A characteristic polynomial for the spin-1 XXZ model on an open chain of three sites

The bonds ⟨ij⟩ are 1–2, 2–3. H = Σ J [SᵢˣSⱼˣ + SᵢʸSⱼʸ + Δ SᵢᶻSⱼᶻ], in the sector whose total Sᶻ is N below its maximum. Enclose the lowest eigenvalue E₀ for
  (a) N = 2; J = 2; Δ = 1
  (b) N = 2; J = 2; Δ = 2
  (c) N = 2; J = 2; Δ = 4
  (d) N = 2; J = 2; Δ = −1/2

Bounds are rounded outwards (lower ones down, upper ones up). Percentages come from the rounded numbers as printed.

(a) Turn site 2 by π about z, which reverses the sign of the transverse terms (Marshall). Label each site by its number m of steps down from Sᶻ = 1, and write each coefficient as ψ times the root of the product of the binomial coefficients C(2, m). No off-diagonal element is positive, so by Perron–Frobenius some ground state is nonnegative and has every symmetry. Up to the site permutation (1 3), the amplitudes (with their weights) are ψ₁ on 200 (2), ψ₂ on 110 (8), ψ₃ on 101 (4), ψ₄ on 020 (1). The weight w counts the configurations that share an amplitude, times that product. H is symmetric for the squared norm Σ wψ², and ⟨H⟩ = Σ wψ(Hψ)/Σ wψ². On the amplitudes, H acts as
  (Hψ)₁ = −4ψ₂
  (Hψ)₂ = −ψ₁ − 2ψ₃ − ψ₄
  (Hψ)₃ = −4ψ₂
  (Hψ)₄ = −8ψ₂ − 4ψ₄
The sums of the principal minors, size by size, are −4; −4 − 8 − 8 = −20; 16 + 32 = 48; 0. So q(x) = det(x − H) = x⁴ + 4x³ − 20x² − 48x = x(x − 4)(x + 2)(x + 6). The lowest root is E₀ = −6.

(b) Now
  (Hψ)₁ = −4ψ₂
  (Hψ)₂ = −ψ₁ − 2ψ₃ − ψ₄
  (Hψ)₃ = −4ψ₂
  (Hψ)₄ = −8ψ₂ − 8ψ₄
The minors add to −8; −4 − 8 − 8 = −20; 32 + 64 = 96; 0. So q(x) = x⁴ + 8x³ − 20x² − 96x = x(x³ + 8x² − 20x − 96).

Expand about a whole number just below the spectrum: q(−10 + u) = u⁴ − 32u³ + 340u² − 1296u + 960. The roots u are real because H is Hermitian, and positive because the signs alternate. With cₖ the coefficient of uᵏ, Σ 1/u = −c₁/c₀ and Σ 1/u² = (c₁² − 2c₀c₂)/c₀², and each sum exceeds the term of the lowest root. Σ 1/u = 27/20 gives E₀ ≥ −9.2593 (Newton's step), and Σ 1/u² = (1296² − 2·960·340)/960² gives E₀ ≥ −10 + 960/√1026816 ≥ −9.0527. The quotient of the sums is a weighted mean of the roots, so E₀ ≤ −10 + 1296·960/1026816 ≤ −8.7883. The trial state ψ = (1, 2, 1, 12) has Hψ = (−8, −15, −8, −112) and ⟨H⟩ = (−16 − 240 − 32 − 1344)/(2 + 32 + 4 + 144) = −816/91 ≤ −8.9670.

Hence −9.0527 ≤ E₀ ≤ −8.9670, a gap of 8.9% of the trial energy's depth below the best unsymmetrized configuration (at −8). Numerically (uncertified) E₀ ≈ −9.0376, so the upper bound has 82% of the slack.

(c) Now
  (Hψ)₁ = −4ψ₂
  (Hψ)₂ = −ψ₁ − 2ψ₃ − ψ₄
  (Hψ)₃ = −4ψ₂
  (Hψ)₄ = −8ψ₂ − 16ψ₄
The minors add to −16; −4 − 8 − 8 = −20; 64 + 128 = 192; 0. So q(x) = x⁴ + 16x³ − 20x² − 192x = x(x³ + 16x² − 20x − 192).

Now q(−17 + u) = u⁴ − 52u³ + 898u² − 5292u + 2397. Σ 1/u = 1764/799 gives E₀ ≥ −16.5471, and Σ 1/u² = (5292² − 2·2397·898)/2397² gives E₀ ≥ −17 + 2397/√23700252 ≥ −16.5077. Their quotient gives E₀ ≤ −17 + 5292·2397/23700252 ≤ −16.4647. The trial state ψ = (0, 1, 0, 12) has Hψ = (−4, −12, −4, −200) and ⟨H⟩ = (−96 − 2400)/(8 + 144) = −312/19 ≤ −16.4210.

Hence −16.5077 ≤ E₀ ≤ −16.4647, a gap of 9.3% of the upper bound's depth below the best unsymmetrized configuration (at −16). Numerically E₀ ≈ −16.5070, so the upper bound has 98% of the slack.

(d) Now
  (Hψ)₁ = −4ψ₂
  (Hψ)₂ = −ψ₁ − 2ψ₃ − ψ₄
  (Hψ)₃ = −4ψ₂
  (Hψ)₄ = −8ψ₂ + 2ψ₄
The minors add to 2; −4 − 8 − 8 = −20; −8 − 16 = −24; 0. So q(x) = x⁴ − 2x³ − 20x² + 24x = x(x³ − 2x² − 20x + 24).

Now q(−5 + u) = u⁴ − 22u³ + 160u² − 426u + 255. Σ 1/u = 142/85 gives E₀ ≥ −4.4015, and Σ 1/u² = (426² − 2·255·160)/255² gives E₀ ≥ −5 + 255/√99876 ≥ −4.1932. Their quotient gives E₀ ≤ −5 + 426·255/99876 ≤ −3.9123. The trial state ψ = (3, 3, 3, 4) has Hψ = (−12, −13, −12, −16) and ⟨H⟩ = (−72 − 312 − 144 − 64)/(18 + 72 + 36 + 16) = −296/71 ≤ −4.1690.

Hence −4.1932 ≤ E₀ ≤ −4.1690, a gap of 0.58% of the trial energy's depth below the best unsymmetrized configuration (at 0). Numerically E₀ ≈ −4.1723, so the lower bound has 86% of the slack.